Raising a lower bound a few operators at a time: two N–H σ bonds and one lone pair of ammonia oxide with its N–O bond stretched to 2.25 Å

Ammonia oxide (H₃NO, SMILES [NH3+][O-]), with its N–O bond stretched from 1.35 to 2.25 Å. Bond lengths in Å: N–H3, N–H4 1.04. We keep 6 electrons in 5 localized RHF/6-31G orbitals, and freeze the other 12. Filled in the mean field: 1 = σ(N–H3), 2 = σ(N–H4), 3 = sp(N). Empty: 4 = σ*(N–H3), 5 = σ*(N–H4).

Let a_p and b_p remove an up and a down electron from orbital p, and E_pq = a_p†a_q + b_p†b_q. Then H = Σ h_pq E_pq + ½ Σ (pq|rs) (E_pq E_rs − δ_qr E_ps) is defined by these rounded integrals, with h_pq = h_qp and (pq|rs) = (qp|rs) = (rs|pq). Any others are set to zero. That can drop small repulsion integrals, apart from their mean field, which we add to h. With that and the rounding, this H is only a model of the active space. Energies are in millihartree.
h11 = −3451, h22 = −3452, h33 = −3152, h44 = −2424, h55 = −2424, h12 = −213, h13 = −145, h14 = −504, h15 = −16, h23 = −145, h24 = −16, h25 = −504, h34 = −12, h35 = −12, h45 = 5
(11|11) = 741, (11|22) = 478, (11|33) = 504, (11|44) = 667, (11|55) = 451, (22|22) = 741, (22|33) = 504, (22|44) = 451, (22|55) = 667, (33|33) = 689, (33|44) = 477, (33|55) = 477, (44|44) = 658, (44|55) = 426, (55|55) = 658
(12|12) = 25, (13|13) = 34, (14|14) = 173, (15|15) = 21, (23|23) = 34, (24|24) = 21, (25|25) = 173, (34|34) = 27, (35|35) = 27, (45|45) = 18
(11|12) = 28, (11|13) = 23, (11|14) = 44, (11|23) = −11, (11|24) = 29, (11|25) = 120, (11|34) = 30, (11|35) = −21, (22|12) = 28, (22|13) = −11, (22|14) = 120, (22|15) = 29, (22|23) = 23, (22|25) = 44, (22|34) = −21, (22|35) = 30, (33|13) = 35, (33|14) = 132, (33|15) = −15, (33|23) = 36, (33|24) = −15, (33|25) = 132, (33|45) = −29, (44|12) = 17, (44|13) = 13, (44|24) = 21, (44|25) = 114, (44|34) = 23, (44|35) = −13, (55|12) = 17, (55|14) = 114, (55|15) = 21, (55|23) = 13, (55|34) = −13, (55|35) = 23
(12|14) = 11, (12|15) = 19, (12|24) = 19, (12|25) = 11, (12|45) = 16, (13|14) = 13, (13|15) = −8, (13|34) = 24, (14|25) = 58, (15|24) = 15, (15|45) = 17, (23|24) = −8, (23|25) = 13, (23|35) = 24, (24|45) = 17, (34|35) = −8

E₀ is the lowest energy of this finite-basis H for 6 electrons with total spin 0. ⟨H⟩ is linear in the moments γ_pq = ⟨E_pq⟩ and Γ(pq|rs) = ⟨E_pq E_rs⟩ − δ_qr γ_ps, the spin-free one- and two-electron reduced density matrices (RDMs). As H is real, we can take the state to be real, with γ_pq = γ_qp and Γ(pq|rs) = Γ(rs|pq) = Γ(qp|sr). Minimizing ⟨H⟩ over all values of the moments that meet a chosen set of necessary conditions is a semidefinite program, and gives a lower bound (the variational 2-RDM method, or bootstrap).

Our operators are the excitations E_pq, the triplet excitations M_pq = √6 b_p†a_q, the singlet pairs S_pq = b_q a_p + b_p a_q, the triplet pairs T_pq = √6 a_q a_p, the hole pairs S† and T†, and c_p = √2 a_p and c†. The square roots only clear fractions. Averaging a state over all directions of its spin leaves γ and Γ unchanged, so we always do so, for trial states too. Then γ and Γ determine the averages of our operators' products. Normal ordering gives
⟨E_pq†E_rs⟩ = δ_pr γ_qs + Γ(qp|rs)
⟨M_pq†M_rs⟩ = 3δ_pr γ_qs − Γ(qp|rs) − 2Γ(qs|rp)
⟨S_pq†S_rs⟩ = Γ(pr|qs) + Γ(ps|qr)

The N-representability conditions that we impose are:
- Sum rules, two for the number of electrons and one for the total spin: Σ γ_pp = 6, Σ_r Γ(pq|rr) = 5γ_pq and Σ_r Γ(pr|rq) = −γ_pq.
- Box bounds: 0 ≤ γ_pp ≤ 2, 0 ≤ Γ(pp|qq) ≤ 4, and any other γ is within ±1 and Γ within ±2.
- ⟨A†A⟩ ≥ 0 for each single operator A above.
- The square O†O has ⟨O†O⟩ ≥ 0 for every real combination O of the operators in a chosen basis, so that their moment matrix ⟨A†B⟩ is positive semidefinite. It has a block for each type of operator, and the constant 1 counts as type E. Complete blocks give the P (S, T), Q (S†, T†) and G (E, M) conditions.

This H is small enough to diagonalize, so we do that first. To make a trial state, we take the main kets of the exact lowest state, and optimize and round their amplitudes. This trial state, which we don't normalize, gives an upper bound. In its kets, pq creates the singlet pair a_p†b_q† + a_q†b_p†, and pp creates a_p†b_p†.
ψ = 500|11 22 33⟩ − 48|11 33 55⟩ − 48|22 33 44⟩ − 8|11 22 44⟩ − 8|11 22 55⟩ − 7|14 25 33⟩ + 6|12 33 45⟩ + 5|33 44 55⟩ − 4|11 23 55⟩ − 4|11 33 44⟩ − 4|12 33 44⟩ − 4|12 33 55⟩ − 4|13 22 44⟩ − 4|22 33 55⟩ + 3|11 22 45⟩
Its energy is U ≈ −12219.936, and its correlation energy, counted from its first ket, is 39. The orbitals hold 1.98, 1.98, 2.00, 0.02 and 0.02 electrons. By the gap we mean U minus the lower bound, and by a gain or loss a rise or fall of the lower bound. We also solve with complete blocks beforehand, and use that bound and E₀ to judge our progress and decide when to stop.

We start with the operators that act only within orbitals {1, 4}, {2, 5} or {3}:
Complete blocks: c, c†
Block E: 1, E11, E14, E22, E25, E33, E41, E44, E52, E55
Block M: M11, M14, M22, M25, M33, M41, M44, M52, M55
Block S: S11, S14, S22, S25, S33, S44, S55
Block S†: S11†, S14†, S22†, S25†, S33†, S44†, S55†
Block T: T14, T25
Block T†: T14†, T25†
The bound is then −14860.

At each step we look for single operators or small groups that would rule out the current minimizer, and shortlist them, mainly by cheap estimates that use ψ. We try each candidate by solving again, and keep the one that raises the bound most per operator. Those that we show or work through are picked afterwards: the winner, and a sample that favours large gains and violations. Choices are made before rounding, and ties or very near ties are broken arbitrarily. Gains, losses and computed bounds follow from the rounded gaps, so a very small gain or loss shows as zero. Moments, matrix entries, weights and other diagnostics are each rounded from unrounded values, so they can disagree in the last digits, or show as zero when small. Numbers are computed in floating point unless they are called proved. Proved bounds are rounded outwards, and the windows between them come from the printed numbers, as do percentages. By the minimizer we mean the optimal moments, taken near their analytic centre if they aren't unique.

The dual solution is a certificate: it writes ⟨H⟩ as the bound plus nonnegative terms, such as weighted squares. A term's slack is its value in ψ, so the slacks add up to the gap and show where the bound, or ψ, falls short. In a tight certificate, an operator's square can therefore have a large weight only if the operator nearly annihilates ψ. A certificate's split into squares isn't unique, so squares that we quote in different places can come from different splits.

Step 1. The gap is 2640. We try 52 candidates, and show 11.
Slack in each block or other part of the certificate, leaving out any that rounds to zero: box bounds 2620, E 2, M 2, S 1, S† 2, c 1, c† 12.
Terms with most slack, taking at most one from each block: 60(2 + Γ(11|34)) has 120; 60(2 + Γ(22|35)) has 120.
(a) The minimizer has Γ(11|24) = −2 (0.00 in ψ; coefficient 58 in ⟨H⟩, counting every term with this moment) and Γ(12|25) = −2 (0.00 in ψ; coefficient 22 in ⟨H⟩). For A = S12, B = S14 and C = S25,
⟨A†A⟩ = Γ(11|22) + Γ(12|21) = 1.94
⟨A†B⟩ = Γ(11|24) + Γ(12|41) = −4, ⟨B†B⟩ = Γ(11|44) + Γ(14|41) = 0.00
⟨A†C⟩ = Γ(12|25) + Γ(15|22) = −4, ⟨B†C⟩ = Γ(12|45) + Γ(15|42) = 0.00, ⟨C†C⟩ = Γ(22|55) + Γ(25|52) = 0.00
So O = A + 0.8B + 0.8C has ⟨O†O⟩ = −11, against 2.0 in ψ.
Adding S12 would constrain Γ(11|24), Γ(15|22), Γ(11|12), Γ(12|22) and 2 more, whose box-bound terms have slack 116 + 116 + 44 + 44 + 88 = 408. It gains 222.
(b) The minimizer has Γ(15|22) = −2 (0.00 in ψ; coefficient 58 in ⟨H⟩), Γ(12|25) = −2 (0.00 in ψ; coefficient 22 in ⟨H⟩), γ11 = 1.97, γ15 = 0.24, γ55 = 0.03, Γ(11|22) = 3.88, Γ(12|21) = −1.94, Γ(22|55) = 0.00 and Γ(25|52) = 0. For O = M21 − M25,
⟨O†O⟩ = [3γ11 − 2Γ(11|22) − Γ(12|21)] + [3γ55 − 2Γ(22|55) − Γ(25|52)] − 2[3γ15 − Γ(12|25) − 2Γ(15|22)] = 0.09 + 0.09 − 13.44 = −13.26, against 0.1 in ψ.
Adding M21 would constrain Γ(11|24), Γ(15|22), Γ(12|33), Γ(11|12) and 5 more, whose box-bound terms have slack 116 + 116 + 68 + 44 + 220 = 564. It gains 430.
(c) The minimizer has Γ(34|53) = 2 (0.00 in ψ; coefficient −16 in ⟨H⟩), Γ(33|45) = 2 (0.00 in ψ; coefficient −58 in ⟨H⟩), γ33 = 2.00, γ44 = 0.03, Γ(33|33) = 2.00, Γ(44|55) = 0.00 and Γ(45|54) = 0.00. For O = M33 + M54,
⟨O†O⟩ = [3γ33 − 3Γ(33|33)] + [3γ44 − 2Γ(44|55) − Γ(45|54)] − 2[Γ(33|45) + 2Γ(34|53)] = 0.00 + 0.09 − 12.00 = −11.91, against 0.1 in ψ.
Adding M54 would constrain Γ(33|45) and Γ(34|53), whose box-bound terms have slack 116 + 32 = 148. It gains 53.
Gains from other candidates: E32 → 383; M12 → 430; M31 → 385; M32 → 389; M45 → 53; M53 → 253; S15 → 125; S12† → 272.
We keep M21, which moves an electron from σ(N–H3) to σ(N–H4) and flips its spin. Since M21 puts an electron into the nearly full σ(N–H4), it nearly annihilates ψ, and its square averages to only 0.056 there. The new certificate has M21 in the square of M21 − 0.15 M25 − 0.15 M41 − 0.04 M22 + …, with weight 99, and its cross terms with M21 supply 22 of the coefficient 56 of Γ(12|22) in ⟨H⟩.

Step 2. The gap is 2210. We try 50 candidates.
The off-diagonal moments that lower the minimizer's energy most, relative to ψ, are Γ(23|33) = −2 (0.00 in ψ; coefficient 72 in ⟨H⟩), Γ(13|33) = −2 (0.00 in ψ; coefficient 70 in ⟨H⟩), Γ(11|34) = −2 (0.00 in ψ; coefficient 60 in ⟨H⟩) and Γ(22|35) = −2 (0.00 in ψ; coefficient 60 in ⟨H⟩).
As a check, we then solve for each operator not yet in block E, with these gains: E12 → 97; E13 → 372; E15 → 170; E21 → 95; E23 → 373; E24 → 165; E31 → 377; E32 → 381; E34 → 346; E35 → 351; E42 → 129; E43 → 333; E45 → 112; E51 → 150; E53 → 333; E54 → 112.
And for each not yet in block M: M12 → 24; M13 → 374; M15 → 106; M23 → 475; M24 → 96; M31 → 469; M32 → 386; M34 → 260; M35 → 250; M42 → 96; M43 → 252; M45 → 48; M51 → 85; M53 → 245; M54 → 48.
And for each not yet in block S: S12 → 12; S13 → 166; S15 → 84; S23 → 171; S24 → 84; S34 → 204; S35 → 192; S45 → 31.
The best of these is also the best of our candidates. We keep M23, which moves an electron from sp(N) to σ(N–H4) and flips its spin. Since M23 puts an electron into the nearly full σ(N–H4), it nearly annihilates ψ, and its square averages to only 0.062 there. The new certificate has M23 in the square of M23 − 0.47 M25 + 0.38 M11 + 0.38 M21 + …, with weight 32, and its cross terms with M23 supply all of the coefficient 60 of Γ(22|35) in ⟨H⟩.

Step 3. The gap is 1735. We try 51 candidates, and show 11.
Slack by part: box bounds 1664, single operators 1, E 8, M 37, S 3, S† 3, c 3, c† 16.
Terms with most slack: 61(2 + Γ(11|34)) has 122; 58(2 − Γ(33|45)) has 116.
(a) The minimizer has Γ(14|43) = 2 (0.00 in ψ; coefficient 0 in ⟨H⟩), γ44 = 0.05, Γ(14|41) = 0.00 and Γ(34|43) = −0.04. For O = E14 − E34,
⟨O†O⟩ = [γ44 + Γ(14|41)] + [γ44 + Γ(34|43)] − 2Γ(14|43) = 0.05 + 0.01 − 4.00 = −3.94, against 0.03 in ψ.
Adding E34 would constrain Γ(11|34), Γ(34|44), Γ(22|34), Γ(34|55) and Γ(14|43), whose box-bound terms have slack 122 + 92 + 82 + 50 + 40 = 386. It gains 389.
(b) The minimizer has Γ(23|25) = −0.39 (0.00 in ψ; coefficient 26 in ⟨H⟩), γ22 = 1.92, γ55 = 0.09, Γ(22|33) = 3.83, Γ(22|55) = 0.00, Γ(23|32) = −1.91 and Γ(25|52) = 0.00. For O = M32 − 0.9 M25,
⟨O†O⟩ = [3γ22 − 2Γ(22|33) − Γ(23|32)] + 0.81[3γ55 − 2Γ(22|55) − Γ(25|52)] + 5.4Γ(23|25) = 0.01 + 0.22 − 2.11 = −1.88, against 0.05 in ψ.
Adding M32 would constrain Γ(23|55), Γ(11|23) and Γ(23|52), whose box-bound terms have slack 52 + 44 + 8 = 104. It gains 14.
(c) The minimizer has Γ(15|53) = 2 (0.00 in ψ; coefficient 0 in ⟨H⟩), Γ(13|55) = 2 (0.00 in ψ; coefficient 0 in ⟨H⟩), γ11 = 1.96, Γ(11|33) = 3.91, Γ(13|31) = −1.95 and Γ(55|55) = 0.08. For O = M31 + M55,
⟨O†O⟩ = [3γ11 − 2Γ(11|33) − Γ(13|31)] + [3γ55 − 3Γ(55|55)] − 2[Γ(13|55) + 2Γ(15|53)] = 0.01 + 0.03 − 12.00 = −11.96, against less than 0.1 in ψ.
Adding M31 would constrain Γ(11|34), Γ(13|55), Γ(13|14), Γ(13|41) and 5 more, whose box-bound terms have slack 122 + 52 + 52 + 50 + 180 = 456. It gains 386.
Gains from other candidates: E34 and E35 → 707; E43 → 348; M13 → 398; S24 → 84; S34 → 213; S34 and S35 → 547; S35 → 279; T35 → 52.
We keep M13, which moves an electron from sp(N) to σ(N–H3) and flips its spin.

Step 4. The gap is 1337. We try 51 candidates, and show 14.
(a) The minimizer has Γ(24|44) = −2 (0.00 in ψ; coefficient 42 in ⟨H⟩), Γ(22|44) = 0.16, Γ(24|42) = −0.07 and Γ(44|44) = 0.07. For O = S24 + S44,
⟨O†O⟩ = [Γ(22|44) + Γ(24|42)] + 2Γ(44|44) + 4Γ(24|44) = 0.09 + 0.14 − 8.00 = −7.77, against 0.06 in ψ.
Adding S24 would constrain Γ(24|44), whose box-bound term has slack 84. It gains 83.
(b) The minimizer has Γ(35|55) = −2 (0.00 in ψ; coefficient 46 in ⟨H⟩), Γ(33|55) = 0.17, Γ(35|53) = −0.08 and Γ(55|55) = 0.09. For O = S35 + S55,
⟨O†O⟩ = [Γ(33|55) + Γ(35|53)] + 2Γ(55|55) + 4Γ(35|55) = 0.09 + 0.18 − 8.00 = −7.73, against 0.06 in ψ.
Adding S35 would constrain Γ(35|55), Γ(23|55) and Γ(13|15), whose box-bound terms have slack 92 + 52 + 32 = 176. It gains 271.
Gains from other candidates: E34 → 297; E34 and E35 → 613; E43 → 226; E45 → 109; M24 → 208; M34 → 306; M35 → 298; M53 → 258; S34 → 291; S34† → 253; T34† → 51; T35† → 53.
We keep E34 and E35.

Step 5. The gap is 724. We try 51 candidates, and show 10.
Slack by part: box bounds 636, E 14, M 50, S 4, S† 2, c 4, c† 14.
(a) The minimizer has Γ(23|44) = −1.87 (0.00 in ψ; coefficient 0 in ⟨H⟩), γ22 = 1.91, γ44 = 0.08, Γ(23|32) = −1.90 and Γ(44|44) = 0.07. For O = E32 + E44,
⟨O†O⟩ = [γ22 + Γ(23|32)] + [γ44 + Γ(44|44)] + 2Γ(23|44) = 0.01 + 0.15 − 3.74 = −3.58, against 0.04 in ψ.
Adding E32 would constrain Γ(11|23), whose box-bound term has slack 44. It gains 57.
(b) The minimizer has Γ(15|55) = −2 (0.00 in ψ; coefficient 42 in ⟨H⟩), γ55 = 0.10, Γ(11|55) = 0.19, Γ(15|51) = −0.09 and Γ(55|55) = 0.09. For O = M15 − M55,
⟨O†O⟩ = [3γ55 − 2Γ(11|55) − Γ(15|51)] + [3γ55 − 3Γ(55|55)] + 6Γ(15|55) = 0.01 + 0.03 − 12.00 = −11.96, against less than 0.1 in ψ.
Adding M15 would constrain Γ(15|55), Γ(15|33), Γ(13|51) and Γ(12|25), whose box-bound terms have slack 84 + 60 + 32 + 14 = 190. It gains 139.
(c) The minimizer has Γ(24|44) = −2 (0.00 in ψ; coefficient 42 in ⟨H⟩) and Γ(24|42) = −0.07. For O = E24 + E44,
⟨O†O⟩ = [γ44 + Γ(24|42)] + [γ44 + Γ(44|44)] + 2Γ(24|44) = 0.01 + 0.15 − 4.00 = −3.84, against 0.04 in ψ.
Adding E24 would constrain Γ(24|44) and Γ(24|33), whose box-bound terms have slack 84 + 60 = 144. It gains 205.
Gains from other candidates: E24, E32 and E42 → 289; E51 → 146; M24 → 125; M42 → 121; S15 → 85; S35† → 45; T24† → 0.
We keep E24, which moves an electron from σ*(N–H3) to σ(N–H4). The new certificate has E24 in the square of E24 + 0.29 E44 + 0.17 E11 − 0.78 + …, with weight 126, and its cross terms with E24 supply 44 of the coefficient 58 of Γ(11|24) in ⟨H⟩.

Step 6. The gap is 519. We try 50 candidates, and show 10.
(a) The minimizer has Γ(15|55) = −2 (0.00 in ψ; coefficient 42 in ⟨H⟩), Γ(11|55) = 0.21, Γ(15|51) = −0.11 and Γ(55|55) = 0.10. For O = S15 + S55,
⟨O†O⟩ = [Γ(11|55) + Γ(15|51)] + 2Γ(55|55) + 4Γ(15|55) = 0.10 + 0.20 − 8.00 = −7.70, against 0.06 in ψ.
Adding S15 would constrain Γ(15|55), whose box-bound term has slack 84. It gains 85.
(b) The minimizer has γ55 = 0.11. For O = E15 + E55,
⟨O†O⟩ = [γ55 + Γ(15|51)] + [γ55 + Γ(55|55)] + 2Γ(15|55) = 0.00 + 0.21 − 4.00 = −3.79, against 0.04 in ψ.
Adding E15 would constrain Γ(15|55) and Γ(15|33), whose box-bound terms have slack 84 + 60 = 144. It gains 173.
Gains from other candidates: E15, E31 and E51 → 244; E51 → 148; E53 → 33; M15 → 140; M24 → 60; M51 → 104; M53 → 56; S34† → 41.
We keep E15, which moves an electron from σ*(N–H4) to σ(N–H3).

In tables, O combines the new operators, and perhaps some already in the basis, so that its square has a negative average at the minimizer.

Step 7. The gap is 346. We try 51 candidates, and show 7.
Slack by part: box bounds 276, E 15, M 44, S 5, S† 1, c 1, c† 4.
Terms with most slack: 58(2 − Γ(33|45)) has 116; 16(2 − Γ(13|15)) has 32.
Off the diagonal, the energy is lowered most by Γ(33|45) = 2 (0.00 in ψ; coefficient −58 in ⟨H⟩), Γ(12|41) = −1.86 (0.00 in ψ; coefficient 22 in ⟨H⟩) and Γ(25|25) = −0.40 (−0.19 in ψ; coefficient 173 in ⟨H⟩).
add | O | ⟨O†O⟩ | in ψ | gain
E45 | E35 + E45 | −3.4 | 0.02 | 138
E54 | E34 + E54 | −3.4 | 0.02 | 139
M34 | M22 + M34 | −8.0 | 0.01 | 36
M35 | M11 + M35 | −8.1 | 0.01 | 38
M51 | M13 + 0.6 M51 | −5.1 | 2.2 | 32
S34† | S22† − S34† | −7.8 | 0.04 | 39
T12 | T14 − 0.4 T12 | −0.83 | 0.94 | 13
We keep E54, which moves an electron from σ*(N–H3) to σ*(N–H4). The new certificate has E54 in the square of E54 + 0.58 E11 + 0.58 E22 − 2.3 + …, with weight 50.

Step 8. The gap is 206.8. We try 50 candidates, and show 10.
(a) The minimizer has Γ(23|24) = 2 (0.00 in ψ; coefficient −16 in ⟨H⟩), γ22 = 1.88, γ33 = 1.96, Γ(22|33) = 3.72, Γ(22|44) = 0.13, Γ(23|32) = −1.87 and Γ(24|42) = −0.04. For O = M23 + 0.7 M42,
⟨O†O⟩ = [3γ33 − 2Γ(22|33) − Γ(23|32)] + 0.49[3γ22 − 2Γ(22|44) − Γ(24|42)] − 4.2Γ(23|24) = 0.31 + 2.66 − 8.40 = −5.43, against 2.9 in ψ.
Adding M42 would constrain Γ(23|24) and Γ(12|41), whose box-bound terms have slack 32 + 4 = 36. It gains 57.2.
(b) The minimizer has Γ(23|42) = 2 (0.00 in ψ; coefficient −16 in ⟨H⟩), Γ(22|22) = 1.87, Γ(22|34) = 0.01, Γ(33|44) = 0.13 and Γ(34|43) = −0.03. For O = M22 + 0.5 M43,
⟨O†O⟩ = [3γ22 − 3Γ(22|22)] + 0.25[3γ33 − 2Γ(33|44) − Γ(34|43)] − [Γ(22|34) + 2Γ(23|42)] = 0.03 + 1.41 − 4.01 = −2.57, against 1.5 in ψ.
Adding M43 would constrain Γ(23|42), whose box-bound term has slack 32. It gains 41.6.
(c) The minimizer has γ44 = 0.08. For O = E24 − E32,
⟨O†O⟩ = [γ44 + Γ(24|42)] + [γ22 + Γ(23|32)] − 2Γ(23|24) = 0.04 + 0.01 − 4.00 = −3.95, against less than 0.01 in ψ.
Adding E32 would constrain Γ(23|24), whose box-bound term has slack 32. It gains 69.4.
Gains from other candidates: E53 → 56.1; M15 → 18.1; M24 → 65.9; S35 and S45 → 99.3; S34† → 39.2; T12 → 14.7; T12† → 32.6.
We keep E32, which moves an electron from σ(N–H4) to sp(N).

Step 9. The gap is 137.4. We try 49 candidates.
Off the diagonal, the energy is lowered most by Γ(13|15) = 2 (0.00 in ψ; coefficient −16 in ⟨H⟩), Γ(23|42) = 2 (0.00 in ψ; coefficient −16 in ⟨H⟩) and Γ(34|35) = 2 (0.01 in ψ; coefficient −16 in ⟨H⟩).
As a check, we then solve for each operator not yet in block E, with these gains: E12 → 15.5; E13 → 11.5; E21 → 19.2; E23 → 32.8; E31 → 47.8; E42 → 32.5; E43 → 31.5; E45 → 35.6; E51 → 1.6; E53 → 56.2.
And for each not yet in block M: M12 → 13.6; M15 → 9.7; M24 → 40.3; M31 → 11.2; M32 → 3.5; M34 → 41.5; M35 → 3.7; M42 → 5.2; M43 → 32.7; M45 → 4.5; M51 → 32.3; M53 → 0.2; M54 → 4.0.
And for each not yet in block S: S12 → 4.9; S13 → 0.1; S15 → 2.2; S23 → 0.0; S24 → 2.2; S34 → 5.2; S35 → 29.6; S45 → 36.4.
And for each not yet in block S†: S12† → 12.8; S13† → 10.7; S15† → 5.5; S23† → 2.2; S24† → 5.6; S34† → 10.0; S35† → 32.1; S45† → 35.4.
The best of these is also the best of our candidates. We keep E53, which moves an electron from sp(N) to σ*(N–H4).

Step 10. The gap is 81.2. We try 47 candidates, and show 7.
Terms with most slack: 16(2 − Γ(13|15)) has 32; the square of M13 + 0.86 M25 + 0.63 M21 + 0.6 M55 + … with weight 21 has 14.
(a) The minimizer has Γ(13|15) = 2 (0.00 in ψ; coefficient −16 in ⟨H⟩), γ11 = 1.92, γ33 = 1.98, Γ(11|33) = 3.81, Γ(11|55) = 0.11, Γ(13|31) = −1.91 and Γ(15|51) = −0.05. For O = M13 + 0.6 M51,
⟨O†O⟩ = [3γ33 − 2Γ(11|33) − Γ(13|31)] + 0.36[3γ11 − 2Γ(11|55) − Γ(15|51)] − 3.6Γ(13|15) = 0.23 + 2.01 − 7.20 = −4.96, against 2.2 in ψ.
Adding M51 gains 32.4.
(b) The minimizer has γ55 = 0.06. For O = E15 − E31,
⟨O†O⟩ = [γ55 + Γ(15|51)] + [γ11 + Γ(13|31)] − 2Γ(13|15) = 0.01 + 0.01 − 4.00 = −3.98, against less than 0.01 in ψ.
Adding E31 gains 51.8.
Gains from other candidates: M31 → 15.1; S34 → 8.9; S15† → 5.8; S35† → 32.0; T12† → 7.5.
We keep E31, which moves an electron from σ(N–H3) to sp(N).

Step 11. The gap is 29.39. We try 48 candidates, and show 12.
Slack by part: single operators 0.2, E 13.5, M 9.3, S 2.0, S† 1.3, T† 0.2, c† 2.9.
(a) The minimizer has Γ(12|41) = −0.17 (0.00 in ψ; coefficient 22 in ⟨H⟩), γ11 = 1.95, γ44 = 0.06, Γ(11|11) = 1.95, Γ(11|24) = −0.10, Γ(22|44) = 0.10 and Γ(24|42) = −0.05. For O = M11 − M24,
⟨O†O⟩ = [3γ11 − 3Γ(11|11)] + [3γ44 − 2Γ(22|44) − Γ(24|42)] + 2[Γ(11|24) + 2Γ(12|41)] = 0.00 + 0.03 − 0.88 = −0.85, against 0.012 in ψ.
Adding M24 gains 7.53.
(b) The minimizer has Γ(12|25) = −0.047 (0.00 in ψ; coefficient 22 in ⟨H⟩), Γ(12|52) = −0.22 (0.00 in ψ; coefficient 22 in ⟨H⟩), γ15 = 0.001, γ22 = 1.96, γ55 = 0.05, Γ(12|21) = −1.92, Γ(25|25) = −0.25 and Γ(25|52) = −0.01. For O = E21 + E25 + 0.2 E52,
⟨O†O⟩ = [γ11 + Γ(12|21)] + [γ55 + Γ(25|52)] + 0.04[γ22 + Γ(25|52)] + 2[γ15 + Γ(12|25)] + 0.4Γ(12|52) + 0.4Γ(25|25) = 0.030 + 0.040 + 0.078 − 0.092 − 0.088 − 0.100 = −0.132, against 0.046 in ψ.
Adding E21 gains 14.65.
Gains from other candidates: M12 → 9.64; M15 → 5.35; M34 → 4.08; M42 → 1.21; S15 → 0.49; S35 → 0.98; S45 → 3.04; S12† → 8.52; S15† → 4.02; T23† and T24† → 5.22.
We keep E21, which moves an electron from σ(N–H3) to σ(N–H4). The new certificate has E21 in the square of E21 + 0.66 E14 + 0.63 E54 − 1.41 + …, with weight 100.

Steps 12 to 23, showing only what we keep:
step | gap | add | O | ⟨O†O⟩ | in ψ | gain
12 | 14.74 | E23 | E23 − E24 | −0.61 | 0.021 | 5.50
13 | 9.24 | E12 | E14 + 0.8 E12 + 0.1 E41 | −0.056 | 0.017 | 1.82
14 | 7.42 | E45 | E35 − 0.7 E45 | −0.030 | 0.012 | 1.83
15 | 5.59 | S45† | S33† − 0.1 S45† | −0.016 | 0.017 | 0.95
16 | 4.64 | M31 | M33 − 0.7 M31 | −0.018 | 0.0016 | 0.54
17 | 4.10 | M12 | M11 − 0.4 M12 | −0.013 | 0.012 | 0.33
18 | 3.77 | M32 | M33 − 0.7 M32 | −0.013 | 0.0016 | 0.31
19 | 3.46 | S12† | S11† + S12† + 0.1 S44† | −0.017 | 0.0035 | 0.26
20 | 3.20 | E43 | E34 + 0.2 E54 + 0.2 E55 + 0.03 E43 − 0.01 E41 + 0.02 | −0.00087 | 0.0034 | 0.21
21 | 2.988 | S13† | S13† + 0.8 S25† + 0.7 S14† | −0.015 | 0.0027 | 0.203
22 | 2.785 | E51 | E25 − 0.6 E15 − 0.4 E24 + 0.11 E52 + 0.04 E41 − 0.02 E51 | −0.00051 | 0.00072 | 0.113
23 | 2.672 | E42 | E14 − 0.5 E24 + 0.11 E41 + 0.04 E52 − 0.02 E42 | −0.00045 | 0.00066 | 0.147

With 24 operators added, the bound is −12222.461 and the gap is 2.525. We stop here to keep the program small.

Gains from completing one block: E → 0.092; M → 0.512; S → 0.179; S† → 0.438; T → 0.000; T† → 0.440.
Completing every block, which gives all of P, Q and G, would leave a gap of 1.602. Adding the T1 and T2 conditions as well, ⟨O†O + OO†⟩ ≥ 0 for every cubic O, would leave 0.174.

To see which of the first 18 choices still matter, we take each out of the final basis in turn:
operators | gain when added | loss if removed now
M21 | 430 | 0.104
M23 | 475 | 0.110
M13 | 398 | 0.038
E34, E35 | 613 | 34.4
E24 | 205 | 8.40
E15 | 173 | 38.9
E54 | 139 | 2.05
E32 | 69.4 | 3.30
E53 | 56.2 | 0.177
E31 | 51.8 | 32.1
E21 | 14.65 | 1.15
E23 | 5.50 | 0.67
E12 | 1.82 | 1.12
E45 | 1.83 | 0.95
S45† | 0.95 | 0.58
M31 | 0.54 | 0.217
M12 | 0.33 | 0.071
M32 | 0.31 | 0.281

Call an orbital full if it holds over 1.5 electrons in ψ, empty if under 0.5, and otherwise half-full. This is what the bound loses when a whole class of operators is taken out of the basis, leaving aside the constant and any linear operators:
block | takes electrons from | puts them into | operators | loss
E | full | full | 8 | 618
E | empty | full | 6 | 232.0
E | full | empty | 6 | 96.8
E | empty | empty | 4 | 413
M | full | full | 9 | 0.84
M | empty | full | 2 | 3.05
M | full | empty | 2 | 2.95
M | empty | empty | 2 | 0.224
S | full, full | – | 3 | 0.59
S | empty, full | – | 2 | 0.020
S | empty, empty | – | 2 | 0.59
S† | – | full, full | 5 | 6.97
S† | – | empty, full | 2 | 3.61
S† | – | empty, empty | 3 | 3.05
T | empty, full | – | 2 | 0.000
T† | – | empty, full | 2 | 0.333

The sum-of-squares certificate for the conditions that we chose, rounded to rational numbers and verified in exact arithmetic, proves E₀ ≥ −12222.461. These are some of its main squares:
weight | operator | slack
448 | E14 + 0.17 E25 − 0.17 E44 + 0.3 + … | 0.18
427 | E25 − 0.17 E55 − 0.14 E22 + 0.26 + … | 0.16
122 | E22 + 0.9 E55 + 0.37 E32 − 1.5 + … | 0.27
85 | E11 + 0.91 E44 + 0.65 E21 − 2 + … | 0.48
82 | S11† + 0.29 S13† + 0.24 S22† + 0.18 S12† + … | 0.02
66 | M25 + 0.34 M14 + 0.33 M55 + 0.24 M22 + … | 0.11
The sum E22 + E55 counts the electrons in σ(N–H4) and σ*(N–H4) together, and that number fluctuates much less than its parts: its variance is 0.0019 in ψ, against 0.040 for E55 alone.
The sum E22 + E55 counts the electrons in σ(N–H4) and σ*(N–H4) together, and that number fluctuates much less than its parts: its variance is 0.0019 in ψ, against 0.039 for E22 alone.
The sum E11 + E44 counts the electrons in σ(N–H3) and σ*(N–H3) together, and that number fluctuates much less than its parts: its variance is 0.0019 in ψ, against 0.039 for E11 alone.

With the trial state, we have proved −12222.461 ≤ E₀ ≤ −12219.935, a window of 2.526, or 6.5% of ψ's correlation energy. Our earlier diagonalization gave E₀ ≈ −12220.101, so the lower bound is off by 2.360 and the upper by 0.166.